The Neumann gap of a polyomino of 24 squares

· · · A · · · ·
· · · B C · · ·
· D E F G · · ·
· · · H I J K L
· · M N O P Q ·
R S T U V · · ·
· · W X · · · ·

With ∂ψ/∂n = 0 on the boundary of these 24 unit squares, the continuum −∇² has λ₁ = 0. Bound λ₂. Where does the comparison with a graph lose?

Bounds are rounded outwards (lower ones down, upper ones up). Widths come from the printed bounds.

Let m be the mean of ψ on a square. Over adjacent pairs, Σ(m − m′)² ≤ ∫|∇ψ|², and the variance within the squares is at most ∫|∇ψ|²/π². Adding the variances between and within them gives 1/λ₂ ≤ 1/a + 1/π², where a is the gap of the squares' graph Laplacian.

Dropping CG, GI, NO, OP, PQ, TU, UV and WX leaves a tree. Join every pair of squares by its path. By Cauchy–Schwarz, 24/a is at most the largest total length of the paths through one link.

link | smaller side | sizes | each side's summed distances to it | total length
HN | MNRSTUWX | 8, 16 | 16, 38 | 8×16 + 16×16 + 8×38 = 688
HI | IJKLOPQV | 8, 16 | 14, 40 | 8×16 + 16×14 + 8×40 = 672
FH | ABCDEFG | 7, 17 | 9, 46 | 7×17 + 17×9 + 7×46 = 594
MN | MRSTW | 5, 19 | 8, 57 | 5×19 + 19×8 + 5×57 = 532
IJ | JKLPQ | 5, 19 | 6, 59 | 5×19 + 19×6 + 5×59 = 504
MT | RSTW | 4, 20 | 4, 76 | 4×20 + 20×4 + 4×76 = 464
JK | KLQ | 3, 21 | 2, 79 | 3×21 + 21×2 + 3×79 = 342
BF | ABC | 3, 21 | 2, 67 | 3×21 + 21×2 + 3×67 = 306
ST | RS | 2, 22 | 1, 97 | 2×22 + 22×1 + 2×97 = 260
EF | DE | 2, 22 | 1, 69 | 2×22 + 22×1 + 2×69 = 204
IO | OV | 2, 22 | 1, 67 | 2×22 + 22×1 + 2×67 = 200
NU | UX | 2, 22 | 1, 67 | 2×22 + 22×1 + 2×67 = 200
RS | R | 1, 23 | 0, 119 | 23 + 119 = 142
KL | L | 1, 23 | 0, 101 | 23 + 101 = 124
KQ | Q | 1, 23 | 0, 101 | 23 + 101 = 124
TW | W | 1, 23 | 0, 99 | 23 + 99 = 122
DE | D | 1, 23 | 0, 91 | 23 + 91 = 114
AB | A | 1, 23 | 0, 89 | 23 + 89 = 112
BC | C | 1, 23 | 0, 89 | 23 + 89 = 112
OV | V | 1, 23 | 0, 89 | 23 + 89 = 112
UX | X | 1, 23 | 0, 89 | 23 + 89 = 112
JP | P | 1, 23 | 0, 83 | 23 + 83 = 106
FG | G | 1, 23 | 0, 71 | 23 + 71 = 94

So a ≥ 3/86 and λ₂ ≥ 0.0347. The full Laplacian has the diagonal (1, 3, 2, 1, 2, 4, 3, 3, 4, 3, 3, 1, 2, 4, 4, 3, 2, 1, 2, 4, 4, 2, 2, 2). With 0.137 taken off it, the pivots are 0.863, 1.70, 1.28, 0.863, 0.704, 1.59, 0.736, 1.08, −2.17, 3.32, 2.56, 0.473, 1.86, 4.06, 4.24, 2.31, 0.503, 0.863, 0.704, 1.83, 2.88, 1.26, 1.15, 0.0046. Only I's is negative, so a > 0.137 and λ₂ ≥ 0.135. From above, try a bilinear ψ with these corner values:

  ·   ·   · −18 −18   ·   ·   ·   ·
  ·   ·   · −17 −16 −14   ·   ·   ·
  · −18 −16 −14 −13 −12   ·   ·   ·
  · −18 −16 −10  −7  −5  −3  −3  −3
  ·   ·  10   4   0  −1  −2  −3  −3
 23  21  14  10   6   3  −2  −2   ·
 23  21  16  14  10   7   ·   ·   ·
  ·   ·  16  15  14   ·   ·   ·   ·

Summed from A to X, ∫|∇ψ|² = (16 + 60 + 52 + 24 + 136 + 178 + 268 + 712 + 192 + 48 + 4 + 0 + 304 + 312 + 178 + 94 + 4 + 24 + 226 + 112 + 192 + 150 + 16 + 84)/6 = 1693/3, ∫ψ² = (10720 + 8130 + 6832 + 10416 + 7120 + 4444 + 3214 + 724 + 474 + 294 + 274 + 324 + 3400 + 1056 + 232 + 52 + 184 + 17436 + 11776 + 6616 + 3696 + 1596 + 8380 + 6360)/36 = 56875/18 and ∫ψ = 0. Without its mean, ψ gives λ₂ ≤ 0.179. On triangles of diameter h, Crouzeix–Raviart elements with Liu's correction, and conforming linear ones, give these lower and upper bounds:

h | edges | lower | upper | width/upper | time
1 | 161 | 0.146 | 0.180 | 19% | 20 ms
1/2 | 610 | 0.154 | 0.168 | 8.3% | 40 ms
1/4 | 2372 | 0.1585 | 0.1638 | 3.2% | 60 ms
1/8 | 9352 | 0.1600 | 0.1622 | 1.4% | 0.6 s (also bounding λ₃ to λ₆)

Test each step on an accurate normalized trial state, of energy 0.1611 (uncertified). Its Σ(m − m′)² is 0.1368, which is 85% of that energy. Its means carry 98.8% of the norm, and their Rayleigh quotient on the graph is 0.138, against a ≈ 0.137. The largest jumps in m are 0.15 at HN, 0.13 at FH, 0.10 at GI and 0.093 at IO.